Raising a lower bound a few operators at a time: 6 electrons in 5 orbitals of cyclopropylamine with its N–C2 bond stretched to 2.45 Å

Cyclopropylamine (C₃H₇N, SMILES NC1CC1, with its heavy atoms numbered from the left), with its N–C2 bond stretched from 1.43 to 2.45 Å. Bond lengths in Å: C3–C4 1.50. We keep 6 electrons in 5 atom-centred combinations of RHF/cc-pVDZ orbitals, and freeze the other 26. They are 1 = sp(C3→C4), 2 = sp(C4→C3), 3 = sp(N), 4 = p(N→C2), 5 = sp(C2→N).

Let a_p and b_p remove an up and a down electron from orbital p, and E_pq = a_p†a_q + b_p†b_q. Then H = Σ h_pq E_pq + ½ Σ (pq|rs) (E_pq E_rs − δ_qr E_ps) is defined by these rounded integrals, with h_pq = h_qp and (pq|rs) = (qp|rs) = (rs|pq). Any others are set to zero. That can drop small repulsion integrals, apart from their mean field, which we add to h. With that and the rounding, this H is only a model of the active space. Energies are in millihartree.
h11 = −1624, h22 = −1615, h33 = −2381, h44 = −2223, h55 = −1739, h12 = −424, h13 = −2, h14 = 3, h15 = 56, h23 = −3, h24 = 3, h25 = 56, h34 = −125, h35 = −24, h45 = −68
(11|11) = 765, (11|22) = 469, (11|33) = 147, (11|44) = 166, (11|55) = 295, (22|22) = 764, (22|33) = 142, (22|44) = 166, (22|55) = 295, (33|33) = 753, (33|44) = 592, (33|55) = 248, (44|44) = 670, (44|55) = 294, (55|55) = 629
(12|12) = 14, (15|15) = 2, (25|25) = 2, (34|34) = 62, (45|45) = 9
(11|12) = 14, (11|14) = −5, (11|15) = −13, (11|24) = −2, (11|25) = −9, (11|34) = 8, (11|35) = −3, (11|45) = −7, (22|12) = 14, (22|14) = −2, (22|15) = −9, (22|24) = −5, (22|25) = −13, (22|34) = 7, (22|35) = −5, (22|45) = −6, (33|14) = −2, (33|15) = 2, (33|24) = −2, (33|25) = 2, (33|34) = 9, (33|35) = 3, (33|45) = −17, (44|14) = −2, (44|15) = 3, (44|24) = −2, (44|25) = 3, (44|34) = 32, (44|45) = −12, (55|14) = −2, (55|15) = 4, (55|24) = −2, (55|25) = 3, (55|34) = 27, (55|35) = −6, (55|45) = −14
(34|35) = −4, (34|45) = 3

E₀ is the lowest energy of this finite-basis H for 6 electrons with total spin 0. ⟨H⟩ is linear in the moments γ_pq = ⟨E_pq⟩ and Γ(pq|rs) = ⟨E_pq E_rs⟩ − δ_qr γ_ps, the spin-free one- and two-electron reduced density matrices (RDMs). As H is real, we can take the state to be real, with γ_pq = γ_qp and Γ(pq|rs) = Γ(rs|pq) = Γ(qp|sr). Minimizing ⟨H⟩ over all values of the moments that meet a chosen set of necessary conditions is a semidefinite program, and gives a lower bound (the variational 2-RDM method, or bootstrap).

Our operators are the excitations E_pq, the triplet excitations M_pq = √6 b_p†a_q, the singlet pairs S_pq = b_q a_p + b_p a_q, the triplet pairs T_pq = √6 a_q a_p, the hole pairs S† and T†, and c_p = √2 a_p and c†. The square roots only clear fractions. Averaging a state over all directions of its spin leaves γ and Γ unchanged, so we always do so, for trial states too. Then γ and Γ determine the averages of our operators' products. Normal ordering gives
⟨M_pq†M_rs⟩ = 3δ_pr γ_qs − Γ(qp|rs) − 2Γ(qs|rp)
⟨S_pq†S_rs⟩ = Γ(pr|qs) + Γ(ps|qr)
For holes, add 2δ_pq w_rs + 2δ_rs w_pq − δ_ps w_rq − δ_rq w_ps to each Γ(pq|rs), where w = δ − γ.

The N-representability conditions that we impose are:
- Sum rules, two for the number of electrons and one for the total spin: Σ γ_pp = 6, Σ_r Γ(pq|rr) = 5γ_pq and Σ_r Γ(pr|rq) = −γ_pq.
- Box bounds: 0 ≤ γ_pp ≤ 2, 0 ≤ Γ(pp|qq) ≤ 4, and any other γ is within ±1 and Γ within ±2.
- ⟨A†A⟩ ≥ 0 for each single operator A above.
- The square O†O has ⟨O†O⟩ ≥ 0 for every real combination O of the operators in a chosen basis, so that their moment matrix ⟨A†B⟩ is positive semidefinite. It has a block for each type of operator, and the constant 1 counts as type E. Complete blocks give the P (S, T), Q (S†, T†) and G (E, M) conditions.

This H is small enough to diagonalize, so we do that first. To make a trial state, we take the main kets of the exact lowest state, and optimize and round their amplitudes. This trial state, which we don't normalize, gives an upper bound. In its kets, pq creates the singlet pair a_p†b_q† + a_q†b_p†, and pp creates a_p†b_p†.
ψ = 50|12 33 45⟩ + 42|11 33 45⟩ + 42|22 33 45⟩ + 32|12 33 44⟩ + 27|11 33 44⟩ + 27|22 33 44⟩ + 21|12 33 55⟩ + 18|11 33 55⟩ + 18|22 33 55⟩ + 8|14 33 55⟩ + 8|24 33 55⟩ − 6|15 33 44⟩ − 6|25 33 44⟩ − 4|12 35 44⟩ − 3|11 35 44⟩ − 3|22 35 44⟩ − |12 44 55⟩
Its energy is U ≈ −8138.498, and its correlation energy, counted from the determinant of its most occupied natural orbitals, is 68. The orbitals hold 0.99, 0.99, 2.00, 1.10 and 0.92 electrons. By the gap we mean U minus the lower bound, and by a gain or loss a rise or fall of the lower bound. We also solve with complete blocks beforehand, and use that bound and E₀ to judge our progress and decide when to stop.

We start with these operators in the basis:
Complete blocks: E, S, T, T†
The bound is then −8147.07.

At each step we look for single operators or small groups that would rule out the current minimizer, and shortlist them, mainly by cheap estimates that use ψ. We try each candidate by solving again, and keep the one that raises the bound most per operator. Those that we show or work through are picked afterwards: the winner, and a sample that favours large gains and violations. Choices are made before rounding, and ties or very near ties are broken arbitrarily. Gains, losses and computed bounds follow from the rounded gaps, so a very small gain or loss shows as zero. Moments, matrix entries, weights and other diagnostics are each rounded from unrounded values, so they can disagree in the last digits, or show as zero when small. Numbers are computed in floating point unless they are called proved. Proved bounds are rounded outwards, and the windows between them come from the printed numbers, as do percentages. By the minimizer we mean the optimal moments, taken near their analytic centre if they aren't unique.

In tables, O combines the new operators, and perhaps some already in the basis, so that its square has a negative average at the minimizer.

Step 1. The gap is 8.57. We try 22 candidates, and show 10.
The off-diagonal moments that lower the minimizer's energy most, relative to ψ, are Γ(34|34) = −0.10 (0.00 in ψ; coefficient 62 in ⟨H⟩, counting every term with this moment), γ35 = −0.009 (−0.036 in ψ; coefficient −48 in ⟨H⟩), γ15 = −0.103 (−0.096 in ψ; coefficient 112 in ⟨H⟩) and γ25 = −0.103 (−0.096 in ψ; coefficient 112 in ⟨H⟩).
add | O | ⟨O†O⟩ | in ψ | gain
M11, M12 | M12 − 0.8 M11 | −0.047 | 0.0043 | 2.38
M21, M22 | M21 − 0.8 M22 | −0.047 | 0.0043 | 2.39
M35, M43 | M35 + 0.1 M43 | −0.027 | 0.022 | 0.56
M35, M43, M53 | M35 + 0.2 M43 + 0.15 M53 | −0.055 | 0.029 | 0.59
S11†, S12†, S22† | S12† + 0.6 S11† + 0.6 S22† | −0.053 | 0.0011 | 2.80
S33†, S44† | S33† + 0.6 S44† | −0.16 | 0.089 | 3.06
S33†, S44†, S55† | S33† + 0.9 S44† − 0.4 S55† | −0.32 | 0.020 | 3.12
S33†, S45† | S33† − 0.1 S45† | −0.021 | 0.012 | 1.10
S44†, S45† | S44† + 0.4 S45† | −0.023 | 0.0009 | 0.31
S44†, S45†, S55† | S44† + 0.9 S45† + 0.7 S55† | −0.072 | 0.0012 | 0.67
We keep S33† and S44†.

The dual solution is a certificate: it writes ⟨H⟩ as the bound plus nonnegative terms, such as weighted squares. A term's slack is its value in ψ, so the slacks add up to the gap and show where the bound, or ψ, falls short. In a tight certificate, an operator's square can therefore have a large weight only if the operator nearly annihilates ψ. A certificate's split into squares isn't unique, so squares that we quote in different places can come from different splits.

Step 2. The gap is 5.51. We try 22 candidates, and show 8.
Slack in each block or other part of the certificate, leaving out any that rounds to zero: E 3.5, S 1.4, S† 0.5, T† 0.1.
Off the diagonal, the energy is lowered most by γ35 = −0.010 (−0.036 in ψ; coefficient −48 in ⟨H⟩), Γ(34|34) = −0.023 (−0.004 in ψ; coefficient 62 in ⟨H⟩) and γ15 = −0.105 (−0.096 in ψ; coefficient 112 in ⟨H⟩).
The minimizer has Γ(34|34) = −0.023 (−0.004 in ψ; coefficient 62 in ⟨H⟩). For A = S33†, B = S44† and C = S55†,
⟨A†A⟩ = 4 − 4γ33 + 2Γ(33|33) = 0.008
⟨A†B⟩ = 2Γ(34|34) = −0.046, ⟨B†B⟩ = 4 − 4γ44 + 2Γ(44|44) = 0.261
⟨A†C⟩ = 2Γ(35|35) = −0.008, ⟨B†C⟩ = 2Γ(45|45) = 0.351, ⟨C†C⟩ = 4 − 4γ55 + 2Γ(55|55) = 0.61
So O = A + 0.5B − 0.3C has ⟨O†O⟩ = −0.018, against 0.0003 in ψ.
Adding S55† gains 0.06. The new minimizer satisfies this square mainly by moving Γ(35|35) from −0.004 to −0.027.
Other candidates:
add | O | ⟨O†O⟩ | in ψ | gain
M11, M12 | M12 − 0.8 M11 | −0.042 | 0.0043 | 2.21
M21, M22 | M21 − 0.8 M22 | −0.042 | 0.0043 | 2.23
M35, M54, M55 | M35 − 0.8 M54 + 0.5 M55 | −0.12 | 0.028 | 0.33
M44, M45, M54 | M45 − 0.9 M44 − 0.7 M54 | −0.10 | 0.047 | 0.45
S35† | S33† + 0.6 S35† + 0.2 S44† | −0.0082 | 0.021 | 0.04
S45† | S44† + 0.4 S45† | −0.031 | 0.0009 | 0.74
S45†, S55† | S44† + 0.9 S45† + 0.8 S55† | −0.17 | 0.002 | 1.41
We keep M21 and M22. The operator M22 − M21 takes an electron from the antibonding combination of sp(C4→C3) and sp(C3→C4), φ2 − φ1 (where φ_p is orbital p), which holds only 0.015 electrons. So its square averages to only 0.044 in ψ, against 1.8 for M22 alone. The new certificate has M22 in the square of M21 − 0.83 M22, with weight 110, and its cross terms with M22 supply −550 of the coefficient −848 of γ12 in ⟨H⟩.

Step 3. The gap is 3.28. We try 40 candidates, and show 7.
Slack by part: E 1.95, M 0.13, S 0.57, S† 0.38, T† 0.25.
Terms with most slack, taking at most one from each block: the square of E11 + 0.87 E22 − 0.51 E34 − 1.91 + … with weight 215 has 0.9; the square of S55 − 0.61 S45 + 0.35 S22 + 0.32 S44 + … with weight 39 has 0.42; the square of S33† + 0.15 S44† with weight 91 has 0.38.
(a) The minimizer has Γ(45|45) = 0.175 (0.205 in ψ; coefficient 9 in ⟨H⟩) and Γ(44|45) = 0.479 (0.493 in ψ; coefficient −24 in ⟨H⟩). For A = S44†, B = S45† and C = S55†,
⟨A†A⟩ = 4 − 4γ44 + 2Γ(44|44) = 0.26
⟨A†B⟩ = −2γ45 + 2Γ(44|45) = −0.67, ⟨B†B⟩ = 2 − γ44 − γ55 + Γ(44|55) + Γ(45|54) = 1.51
⟨A†C⟩ = 2Γ(45|45) = 0.35, ⟨B†C⟩ = −2γ45 + 2Γ(45|55) = −0.98, ⟨C†C⟩ = 4 − 4γ55 + 2Γ(55|55) = 0.61
So O = A + 0.9B + 0.8C has ⟨O†O⟩ = −0.18, against 0.002 in ψ.
Adding S45† and S55† gains 1.42, and separately they gain 0.80 and 0.04.
(b) The minimizer has Γ(45|45) = 0.175 (0.205 in ψ; coefficient 9 in ⟨H⟩), Γ(44|55) = 0.813 (0.800 in ψ), γ44 = 1.101, γ45 = 0.812, γ55 = 0.929, Γ(44|44) = 0.331, Γ(44|45) = 0.479 and Γ(45|54) = 0.723. For O = M45 − 0.8 M44 − 0.7 M54,
⟨O†O⟩ = [3γ55 − 2Γ(44|55) − Γ(45|54)] + 0.64[3γ44 − 3Γ(44|44)] + 0.49[3γ44 − 2Γ(44|55) − Γ(45|54)] − 1.6[3γ45 − 3Γ(44|45)] + 4.2Γ(45|45) − 3.36Γ(44|45) = 0.438 + 1.478 + 0.467 − 1.598 + 0.735 − 1.609 = −0.089, against 0.055 in ψ.
Adding M44, M45 and M54 gains 0.48, and separately they gain 0.00, 0.00 and 0.01.
(c) The minimizer has Γ(44|45) = 0.479 (0.493 in ψ; coefficient −24 in ⟨H⟩). For A = S44† and B = S45†,
⟨A†A⟩ = 4 − 4γ44 + 2Γ(44|44) = 0.258
⟨A†B⟩ = −2γ45 + 2Γ(44|45) = −0.666, ⟨B†B⟩ = 2 − γ44 − γ55 + Γ(44|55) + Γ(45|54) = 1.51
So O = A + 0.4B has ⟨O†O⟩ = −0.033, against 0.0009 in ψ.
Adding S45† gains 0.80.
Gains from other candidates: M11 → 0.24; M12 → 0.27; M54 and M55 → 0.03; S35† → 0.08.
We keep S45†, which puts a singlet pair into p(N→C2) and sp(C2→N). To see why S44† and S45† go together, note that S44†|12 33 55⟩ = −S45†|12 33 45⟩. These kets have amplitudes 21 and 50 in ψ, so they cancel in S44† + 0.42 S45†. Its square averages to less than 0.0001 in ψ, against 0.27 for S44† alone. The new certificate has S45† in the square of S44† + 0.42 S45† + 0.19 S33†, with weight 39, and its cross terms with S45† supply −65 of the coefficient −136 of γ45 in ⟨H⟩.

Step 4. The gap is 2.484. We try 41 candidates, and show 8.
(a) The minimizer has Γ(35|45) = −0.020 (0.000 in ψ; coefficient 0 in ⟨H⟩) and Γ(34|45) = −0.01 (0.04 in ψ; coefficient 6 in ⟨H⟩). For A = M35, B = M54 and C = M44,
⟨A†A⟩ = 3γ55 − 2Γ(33|55) − Γ(35|53) = 0.01
⟨A†B⟩ = −3Γ(35|45) = 0.059, ⟨B†B⟩ = 3γ44 − 2Γ(44|55) − Γ(45|54) = 0.93
⟨A†C⟩ = −2Γ(34|45) − Γ(35|44) = 0.04, ⟨B†C⟩ = −3Γ(44|45) = −1.45, ⟨C†C⟩ = 3γ44 − 3Γ(44|44) = 2.30
So O = A − 0.8B − 0.5C has ⟨O†O⟩ = −0.11, against 0.010 in ψ.
Adding M35, M44 and M54 gains 0.359, and separately they gain 0.000, 0.017 and 0.009.
(b) The minimizer has Γ(33|34) = 0.046 (0.058 in ψ; coefficient 18 in ⟨H⟩) and Γ(33|44) = 2.169 (2.187 in ψ). For A = S34† and B = S33†,
⟨A†A⟩ = 2 − γ33 − γ44 + Γ(33|44) + Γ(34|43) = 0
⟨A†B⟩ = −2γ34 + 2Γ(33|34) = −0.0033, ⟨B†B⟩ = 4 − 4γ33 + 2Γ(33|33) = 0.004
So O = A + 0.5B has ⟨O†O⟩ = −0.0023, against 0.00009 in ψ.
Adding S34† gains 0.226.
(c) The minimizer has γ55 = 0.937 (0.924 in ψ) and Γ(45|45) = 0.184 (0.205 in ψ; coefficient 9 in ⟨H⟩). For A = S55†, B = S45† and C = S44†,
⟨A†A⟩ = 4 − 4γ55 + 2Γ(55|55) = 0.59
⟨A†B⟩ = −2γ45 + 2Γ(45|55) = −0.970, ⟨B†B⟩ = 2 − γ44 − γ55 + Γ(44|55) + Γ(45|54) = 1.51
⟨A†C⟩ = 2Γ(45|45) = 0.368, ⟨B†C⟩ = −2γ45 + 2Γ(44|45) = −0.65, ⟨C†C⟩ = 4 − 4γ44 + 2Γ(44|44) = 0.28
So O = A + 0.9B + 0.7C has ⟨O†O⟩ = −0.10, against 0.002 in ψ.
Adding S55† gains 0.628.
Gains from other candidates: M11 → 0.250; M35, M54 and M55 → 0.383; M44 and M55 → 0.092; S13† → 0.012; S35† → 0.234.
We keep S55†, which puts a singlet pair into sp(C2→N). Note that S55†|12 33 44⟩ = −S45†|12 33 45⟩. These kets have amplitudes 32 and 50 in ψ, so they cancel in S55† + 0.64 S45†. Its square averages to less than 0.0001 in ψ, against 0.62 for S55† alone. The new certificate has S55† in the square of S55† + 0.8 S45† + 0.38 S44† − 0.03 S33†, with weight 18, and its cross terms with S55† supply −58 of the coefficient −136 of γ45 in ⟨H⟩.

Step 5. The gap is 1.856. We try 40 candidates, and show 10.
The minimizer has Γ(12|22) = 0.4807 (0.4838 in ψ; coefficient 28 in ⟨H⟩) and Γ(11|22) = 0.580 (0.575 in ψ). For A = M22, B = M21 and C = M11,
⟨A†A⟩ = 3γ22 − 3Γ(22|22) = 1.7663
⟨A†B⟩ = 3γ12 − 3Γ(12|22) = 1.4772, ⟨B†B⟩ = 3γ11 − 2Γ(11|22) − Γ(12|21) = 1.2354
⟨A†C⟩ = −Γ(11|22) − 2Γ(12|21) = −1.737, ⟨B†C⟩ = −3Γ(11|12) = −1.430, ⟨C†C⟩ = 3γ11 − 3Γ(11|11) = 1.78
So O = A − 0.9B + 0.24C has ⟨O†O⟩ = −0.0055, against 0.0020 in ψ.
Adding M11 gains 0.320.
Other candidates:
add | O | ⟨O†O⟩ | in ψ | gain
M12 | M22 − 0.9 M21 + 0.3 M12 | −0.0072 | 0.0032 | 0.373
M12, M45 | M22 − 0.8 M21 + 0.4 M12 − 0.1 M45 | −0.015 | 0.0088 | 0.373
M41 | M21 − 0.83 M22 + 0.04 M41 | −0.0018 | 0.0017 | 0.098
M42 | M21 − 0.83 M22 + 0.03 M42 | −0.0012 | 0.0014 | 0.085
M54 | M21 − 0.84 M22 − 0.04 M54 | −0.0016 | 0.0024 | 0.012
S11†, S12†, S15† | S11† − 0.9 S44† + 0.8 S12† + 0.6 S55† − 0.2 S15† | −0.085 | 0.0030 | 0.452
S25† | S44† − 0.67 S55† + 0.05 S25† | −0.0015 | 0.0014 | 0.010
S34† | S34† + 0.8 S55† + 0.5 S45† | −0.030 | 0.0003 | 0.171
S35† | S35† + S44† + 0.5 S45† | −0.032 | 0 | 0.122
We keep M12, which moves an electron from sp(C4→C3) to sp(C3→C4) and flips its spin. The operator M12 + M22 puts an electron into the bonding combination of sp(C3→C4) and sp(C4→C3), φ1 + φ2, which already holds 1.97 electrons. So its square averages to only 0.10 in ψ, against 1.2 for M12 alone. The new certificate has M12 in the square of M21 − 0.97 M22 − 0.17 M12, with weight 98.

Step 6. The gap is 1.483. We try 38 candidates, and show 7.
Terms with most slack: the square of E34 + 0.6 E22 + 0.46 E11 − 1.62 + … with weight 153 has 0.31; the square of S55 − 0.48 S45 + 0.19 S22 + 0.16 S25 + … with weight 46 has 0.25; the square of S33† + 0.25 S44† + 0.1 S45† + 0.07 S55† with weight 82 has 0.17.
(a) The minimizer has γ55 = 0.931 (0.924 in ψ) and Γ(44|44) = 0.328 (0.332 in ψ). For A = S44†, B = S55† and C = S25†,
⟨A†A⟩ = 4 − 4γ44 + 2Γ(44|44) = 0.2696
⟨A†B⟩ = 2Γ(45|45) = 0.40363, ⟨B†B⟩ = 4 − 4γ55 + 2Γ(55|55) = 0.6042
⟨A†C⟩ = 2Γ(24|54) = 0.032, ⟨B†C⟩ = −2γ25 + 2Γ(25|55) = 0.080, ⟨C†C⟩ = 2 − γ22 − γ55 + Γ(22|55) + Γ(25|52) = 0.55
So O = A − 0.67B + 0.04C has ⟨O†O⟩ = −0.00089, against 0.00090 in ψ.
Adding S25† gains 0.008.
(b) The minimizer has Γ(34|45) = 0.00 (0.04 in ψ; coefficient 6 in ⟨H⟩) and γ35 = −0.013 (−0.036 in ψ; coefficient −48 in ⟨H⟩). For A = S34†, B = S55† and C = S45†,
⟨A†A⟩ = 2 − γ33 − γ44 + Γ(33|44) + Γ(34|43) = 0.000
⟨A†B⟩ = 2Γ(35|45) = −0.001, ⟨B†B⟩ = 4 − 4γ55 + 2Γ(55|55) = 0.604
⟨A†C⟩ = −γ35 + Γ(34|45) + Γ(35|44) = −0.025, ⟨B†C⟩ = −2γ45 + 2Γ(45|55) = −0.955, ⟨C†C⟩ = 2 − γ44 − γ55 + Γ(44|55) + Γ(45|54) = 1.51
So O = A + 0.8B + 0.5C has ⟨O†O⟩ = −0.027, against 0.0003 in ψ.
Adding S34† gains 0.154.
Gains from other candidates: M11 → 0.133; M33 → 0.002; M52 → 0.114; M54 and M55 → 0.008; S35† → 0.102.
We keep S34†, which puts a singlet pair into sp(N) and p(N→C2). Since S34† puts an electron into the nearly full sp(N), it nearly annihilates ψ, and its square averages to about 0 there. The new certificate has S34† in the square of S34† + 0.14 S44† + 0.09 S45† + 0.09 S33† + …, with weight 136, and its cross terms with S34† supply −125 of the coefficient −250 of γ34 in ⟨H⟩.

Step 7. The gap is 1.329. We try 37 candidates, and show 8.
Slack by part: E 0.49, M 0.12, S 0.27, S† 0.27, T† 0.18.
add | O | ⟨O†O⟩ | in ψ | gain
M11 | M12 − 0.84 M11 | −0.0069 | 0.0010 | 0.111
M52 | M22 + 0.66 M12 − 0.54 M21 − 0.1 M52 | −0.0023 | 0.00089 | 0.100
S11† | S44† − 0.67 S55† − 0.04 S11† | −0.0013 | 0.0014 | 0.013
S11†, S12† | S44† − 0.9 S11† − 0.7 S12† − 0.7 S55† | −0.10 | 0.020 | 0.048
S11†, S12†, S22† | S12† − S44† + 0.7 S55† + 0.6 S11† + 0.6 S22† | −0.16 | 0.002 | 0.294
S12† | S44† − 0.67 S55† − 0.03 S12† | −0.0010 | 0.0011 | 0.012
S12†, S22† | S44† − 0.8 S22† − 0.7 S12† − 0.7 S55† | −0.085 | 0.013 | 0.047
S23† | S23† + S44† − 0.7 S55† | −0.012 | 0.0033 | 0.005
We keep M11, which flips the spin in sp(C3→C4). The operator M11 − M12 takes an electron from the antibonding combination of sp(C3→C4) and sp(C4→C3), φ1 − φ2, which holds only 0.015 electrons. So its square averages to only 0.044 in ψ, against 1.8 for M11 alone. The new certificate has M11 in the square of M12 − 0.92 M11 − 0.05 M22 − 0.04 M21, with weight 48, and its cross terms with M11 supply −265 of the coefficient −848 of γ12 in ⟨H⟩.

With 9 operators added, the bound is −8139.716 and the gap is 1.218. We stop here, because little is left to gain in this way.

Gains from completing one block: M → 0.225; S† → 0.296.
Completing every block, which gives all of P, Q and G, would leave a gap of 0.822. Adding the T1 and T2 conditions as well, ⟨O†O + OO†⟩ ≥ 0 for every cubic O, would leave 0.768.

To see which of the first 6 choices still matter, we take each out of the final basis in turn:
operators | gain when added | loss if removed now
S33†, S44† | 3.06 | 4.17
M21, M22 | 2.23 | 0.482
S45† | 0.80 | 1.610
S55† | 0.628 | 0.633
M12 | 0.373 | 0.152
S34† | 0.154 | 0.132

Call an orbital full if it holds over 1.5 electrons in ψ, empty if under 0.5, and otherwise half-full. This is what the bound loses when a whole class of operators is taken out of the basis, leaving aside the constant and any linear operators:
block | takes electrons from | puts them into | operators | loss
E | half-full | half-full | 16 | 395
E | full | half-full | 4 | 0.414
E | half-full | full | 4 | 2.39
E | full | full | 1 | 0.000
M | half-full | half-full | 4 | 2.77
S | half-full, half-full | – | 10 | 1.89
S | full, half-full | – | 4 | 0.260
S | full, full | – | 1 | 0.064
S† | – | full, full | 1 | 3.77
S† | – | full, half-full | 1 | 0.132
S† | – | half-full, half-full | 3 | 4.29
T | half-full, half-full | – | 6 | 0.000
T | full, half-full | – | 4 | 0.000
T† | – | half-full, half-full | 6 | 1.199
T† | – | full, half-full | 4 | 0.228

The sum-of-squares certificate for the conditions that we chose, rounded to rational numbers and verified in exact arithmetic, proves E₀ ≥ −8139.716. These are some of its main squares:
weight | operator | slack
360 | E22 + 0.5 E11 + 0.22 E12 − 1.56 + … | 0.10
267 | E11 + 0.42 E21 − 0.41 E12 − 1.02 + … | 0.07
100 | S12 − 0.61 S22 − 0.59 S11 + … | 0.04
60 | E55 − 0.74 E44 + 0.54 E45 − 0.37 E54 + … | 0.03
50 | M21 − 0.91 M22 − 0.12 M12 + 0.03 M11 | 0.04
48 | M12 − 0.92 M11 − 0.08 M22 | 0.03
The sum E11 + E22 counts the electrons in sp(C3→C4) and sp(C4→C3) together, and that number fluctuates much less than its parts: its variance is 0.017 in ψ, against 0.42 for E22 alone.

With the trial state, we have proved −8139.716 ≤ E₀ ≤ −8138.497, a window of 1.219, or 1.8% of ψ's correlation energy. Our earlier diagonalization gave E₀ ≈ −8139.266, so the lower bound is off by 0.450 and the upper by 0.769.